Ising star of four spins with a mode that reaches three spins

With Pauli matrices X, Y, Z, and no cut-off on the quanta, whose energy is the unit,
H = h + a†a + gV(a + a†), g = 0.4,
h = 0.25(X₁ + X₂ + X₃ + X₄) − 0.25(Z₁Z₂ + Z₁Z₃ + Z₁Z₄),
V = Z₁ + Z₃ + Z₄.
Enclose the lowest energy E.

Bounds are rounded outwards (lower ones down, upper ones up). Gaps come from the printed numbers.

h has the lowest level −1.194. With |A|² = A†A, dropping |a + gV|² leaves h − 0.16V² ≥ −2.406, where
V² = 3 + 2(Z₁Z₃ + Z₁Z₄ + Z₃Z₄).
The bound ignores the commutators
C = [h, V] = −0.5i(Y₁ + Y₃ + Y₄),
D = [V, C] = −X₁ − X₃ − X₄,
C†C = 0.75 + 0.5(Y₁Y₃ + Y₁Y₄ + Y₃Y₄).

Eigenstates have ⟨[H, Va]⟩ = ⟨(C − V)a − gV²⟩ = 0. Adding cg times this and its adjoint turns the square into |a + g(1 − c)V − gcC|², and leaves h − g²[(1 + c²)V² − c(1 − c)D + c²C†C]. Its lowest level, a lower bound on E for any c, is at least −2.403 at c = 0.02, −2.403 at 0.03, −2.402 at 0.05, −2.407 at 0.1 and −2.420 at 0.15 (near the best of eleven values tried, 9 ms in all). For c = 0.05 the operator is
h − 0.1604V² + 0.0076D − 0.0004C†C = −0.4815 + 0.2424(X₁ + X₃ + X₄) + 0.25X₂ − 0.25Z₁Z₂ − 0.0002(Y₁Y₃ + Y₁Y₄ + Y₃Y₄) − 0.5708(Z₁Z₃ + Z₁Z₄) − 0.3208Z₃Z₄.

The adiabatic bound works with the coordinate q = (a + a†)/2 instead. The zero-point energy of an oscillator of frequency κ gives a†a ≥ (1 − κ²)q² − (1 − κ)/2, and what is left can be minimized at each q. The lowest level of h + 0.8qV is concave in q, so it lies above its chords, and its slope is at most 2.4 in size. At q = 0, ±0.2, …, ±1.4 it is at least −1.194, −1.52, −1.953, −2.406, −2.867, −3.334, −3.805, −4.277. With κ = 0.15 the worst piece is −0.973 − 2.36q + 0.9775q² − 0.425, at q ≈ 1.207, so E ≥ −2.823. A finer and wider grid gives −2.822 at κ = 0.15, and a coherent state at q = 1.2 gives E ≤ −2.364.

Ritz gives −1.806 with 1 quantum, −2.118 with 2, −2.336 with 4 and −2.37286 with 8. From below, E ≥ x if every 16×16 pivot Fₙ = h + n − x − (n + 1)g²VFₙ₊₁⁻¹V is positive, where a completed square shows Fₙ ≥ n/2 for large n. With that and Ritz at 20 quanta, E is in [−2.3729692, −2.3729691] (40 ms). Relative to the shift from h's level (≈ 1.18) the gaps are 2.8% (square), 2.5% (commutator) and 38% (adiabatic).

uncertified means | h | V² | D | C†C
lowest level at c = 0 | −1.05 | 8.48 | 0.95 | 0.47
at c = 0.05 | −1.04 | 8.51 | 0.92 | 0.47
Ritz state, with ⟨a†a⟩ ≈ 1.4 | −0.99 | 8.70 | 0.65 | 0.72

As g varies, with the lower bounds on the left:
g | square | commutator (c) | adiabatic (κ) | E | coherent state
0.1 | −1.253 | −1.252 (0.15) | −1.386 (0.75) | [−1.245, −1.244] | −1.197
0.2 | −1.451 | −1.448 (0.1) | −1.726 (0.5) | [−1.424, −1.423] | −1.375
0.3 | −1.828 | −1.824 (0.05) | −2.193 (0.3) | [−1.791, −1.790] | −1.768
0.4 | −2.406 | −2.402 (0.05) | −2.822 (0.15) | [−2.373, −2.372] | −2.364
0.6 | −4.151 | −4.149 (0.02) | −4.613 (0.1) | [−4.133, −4.132] | −4.130
0.8 | −6.648 | −6.647 (0.01) | −7.126 (0.05) | [−6.637, −6.636] | −6.635